Weighted clusters for the spin-1/2 Heisenberg model on a 1/3-depleted simple cubic lattice, J = (0.2, 1, 1)

Spins 1/2 sit on an infinite simple cubic lattice with 1/3 of its sites removed. Its 3D cell has four sites (A1, A2, B, C), and B(1,0,0) is B shifted by (1,0,0) cells. Each cell's eight bonds form three symmetry classes:
class 1, J₁ = 0.2: A1–B, A1–B(1,0,0), A2–B, A2–B(−1,0,0) (making one-dimensional strands)
class 2, J₂ = 1: A1–A2(0,0,−1), A1–A2(1,0,−1) (making chains)
class 3, J₃ = 1: A1–C, A2–C(0,1,1) (making three-site paths)
H = Σ J Sᵢ·Sⱼ counts each bond once, with ħ = 1. Bound the ground-state energy per site, e.

Bounds are rounded outwards (lower ones down, upper ones up). Gaps and percentages come from the printed numbers.

Let c₁, c₂, c₃ be the means of ⟨S·S⟩ over each class. Then e = 0.2 c₁ + 0.5 c₂ + 0.5 c₃. Adding angular momenta shows 2c₃ ≥ −1 on a two-arm star (C, A1, A2(0,−1,−1)), 2c₂ + c₃ ≥ −5/4 on a three-arm star (A1, C, A2(0,0,−1), A2(1,0,−1)) and c₁ + 2c₂ + c₃ ≥ −3/2 on a four-arm star (A1, B, C, A2(0,0,−1), A2(1,0,−1)). Multiplying by 0.125, 0.05 and 0.2 and summing gives e ≥ −0.4875.

Any state bounds e from above. These repeat a unit along the given cell vectors, perhaps with commuting or disjoint gates on top, so that interval arithmetic can evaluate them on the infinite lattice.
optimized unit | repeated by | e ≤
eight unentangled spins | (1,1,1) (1,0,0) (0,1,−1) | −0.3 + 10⁻⁶
eight spins with 16 commuting gates exp(−iθSᶻSᶻ), one a bond, in local axes | (1,1,1) (1,0,0) (0,1,−1) | −0.4027
one 16-site cluster | (2,0,0) (1,1,1) (0,1,−1) | −0.3867
one 16-site cluster joined by four 4-site gates | (2,0,0) (0,1,1) (0,1,−1) | −0.4127

For Anderson's cluster bound, spread one cell's total couplings, 0.8 for c₁, 2 for c₂ and 2 for c₃, over the matching terms in a cluster, to make an operator W. Averaged over its symmetry copies, ⟨W⟩ = 4e in the ground state, so e ≥ λ/4 for its lowest eigenvalue λ. The weights can be tuned, and other terms added with weights that cancel over equivalent places, since neither changes that average. These are six of 50 clusters tried with tuned weights, each the best trade-off of bound and simplicity in its size range, except V, picked as a weaker contrast:
I, A1 with its five neighbours: A1, C, A2(0,0,−1), A2(1,0,−1), B, B(1,0,0)
II, A1 with its five neighbours and two further sites: A1, C, B, B(1,0,0), A2(1,0,0), A2(0,−1,−1), A2(0,0,−1), A2(1,0,−1)
III, C with its two neighbours and eight further sites: C, A1, A2(0,−1,−1), A1(0,−1,0), A2(0,0,−1), A1(−1,−1,0), A2(1,0,−1), B, B(1,0,0), B(0,−1,−1), B(−1,−1,−1)
IV, a class-3 bond with its five neighbours and six further sites: A1, C, A2(0,−1,−1), A2(0,0,−1), A2(1,0,−1), B, B(1,0,0), A1(1,0,0), A1(−1,0,0), A1(0,−1,0), A1(−1,−1,0), B(0,−1,−1), B(−1,−1,−1)
V, B with its four neighbours and eight further sites: B, A1, A2, A1(−1,0,0), A2(1,0,0), A1(0,0,1), A2(0,0,−1), B(1,0,0), B(−1,0,0), C, C(−1,0,0), C(0,1,1), C(1,1,1)
VI, C with its two neighbours and twelve further sites: C, A1, A2(0,−1,−1), A1(0,−1,0), A2(0,0,−1), A1(−1,−1,0), A2(1,0,−1), B, B(1,0,0), B(0,−1,−1), B(−1,−1,−1), A1(1,0,0), A1(−1,0,0), A2(1,−1,−1), A2(−1,−1,−1)

The table has certified lower bounds on e, with the number of free weights in brackets. The gap is from a row's best bound to the best trial state's energy, relative to that energy's magnitude, 0.4127.
cluster | sites | bonds by class | equal weights | tuned weights | added pair terms | added four-site terms | gap | seconds
I | 6 | 2+2+1 | −0.4743 | none free | none free | none free | 15% | <0.1
II | 8 | 4+2+2 | −0.5232 | −0.4566 (2) | none free | none free | 11% | 0.2
III | 11 | 4+4+2 | −0.4430 | none free | none free | none free | 7.3% | <0.1
IV | 13 | 6+6+2 | −0.4836 | −0.4421 (5) | −0.4353 (18) | not run | 5.5% | 3
V | 13 | 8+4+4 | −0.5061 | −0.5061 (1) | −0.5061 (2) | not run | 23% | 0.6
VI | 15 | 8+8+2 | −0.5073 | −0.4414 (2) | −0.4346 (6) | not run | 5.3% | 10
On VI, tuned weights close 70% of the gap from −0.5073 and added pair terms 7.2%. The 11 sites of III beat the 13 of V by 0.0631.

Number the sites of III from 1 to 11. Equal weights put 0.2 for c₁ on 2–8, 2–9, 3–10, 3–11; 0.5 for c₂ on 2–5, 2–7, 3–4, 3–6; 1 for c₃ on 1–2, 1–3. For total Sᶻ = 3/2, 5/2, 7/2, 9/2, 11/2, W's lowest levels are −1.7717, −1.7717, −1.7717, −0.6660, 1.2000, and no other sector goes below the least of them. Interval Cholesky factorization proves W ≥ −1.7718, so e ≥ −0.4430.

The best lower bound is the table's entry for VI with added pair terms, whose certificate isn't printed. So −0.4346 ≤ e ≤ −0.4127, which is 0.1127 to 0.1346 below the unentangled state's −0.3. Quantum Monte Carlo on 1152 sites at temperature 1/40 gives an uncertified −0.4167 ± 0.0001, 82% of the way from the lower bound to the upper.
uncertified mean | optimum of cluster VI | best trial state | difference × coefficient in e
c₁ | −0.2381 | −0.2266 | 0.0023
c₂ | −0.3448 | −0.3214 | 0.0117
c₃ | −0.4290 | −0.4135 | 0.0078
The last column adds up to 0.0218, which differs from cluster VI's gap of 0.0219 owing to rounding.

Retuning cluster IV, without added terms, at other values of J₁ gives these bounds, beside its uncertified means:
J₁ | e ≥ | c₁ | c₂ | c₃
−0.4 | −0.4853 | 0.22 | −0.36 | −0.43
−0.2 | −0.4429 | 0.20 | −0.36 | −0.44
0 | −0.4079 | −0.01 | −0.37 | −0.44
0.4 | −0.4951 | −0.30 | −0.34 | −0.42
0.6 | −0.5595 | −0.34 | −0.31 | −0.39
1 | −0.7085 | −0.39 | −0.28 | −0.35
Used as a trial state at another J₁, the original ground state has energy e + (c₁)(J₁ − 0.2), which can't be below that row's bound. Since e ≤ −0.4127, J₁ = 0.6 gives c₁ ≥ (−0.5595 + 0.4127)/0.4 ≥ −0.367 and J₁ = 0 gives c₁ ≤ (−0.4079 + 0.4127)/(−0.2) ≤ −0.024.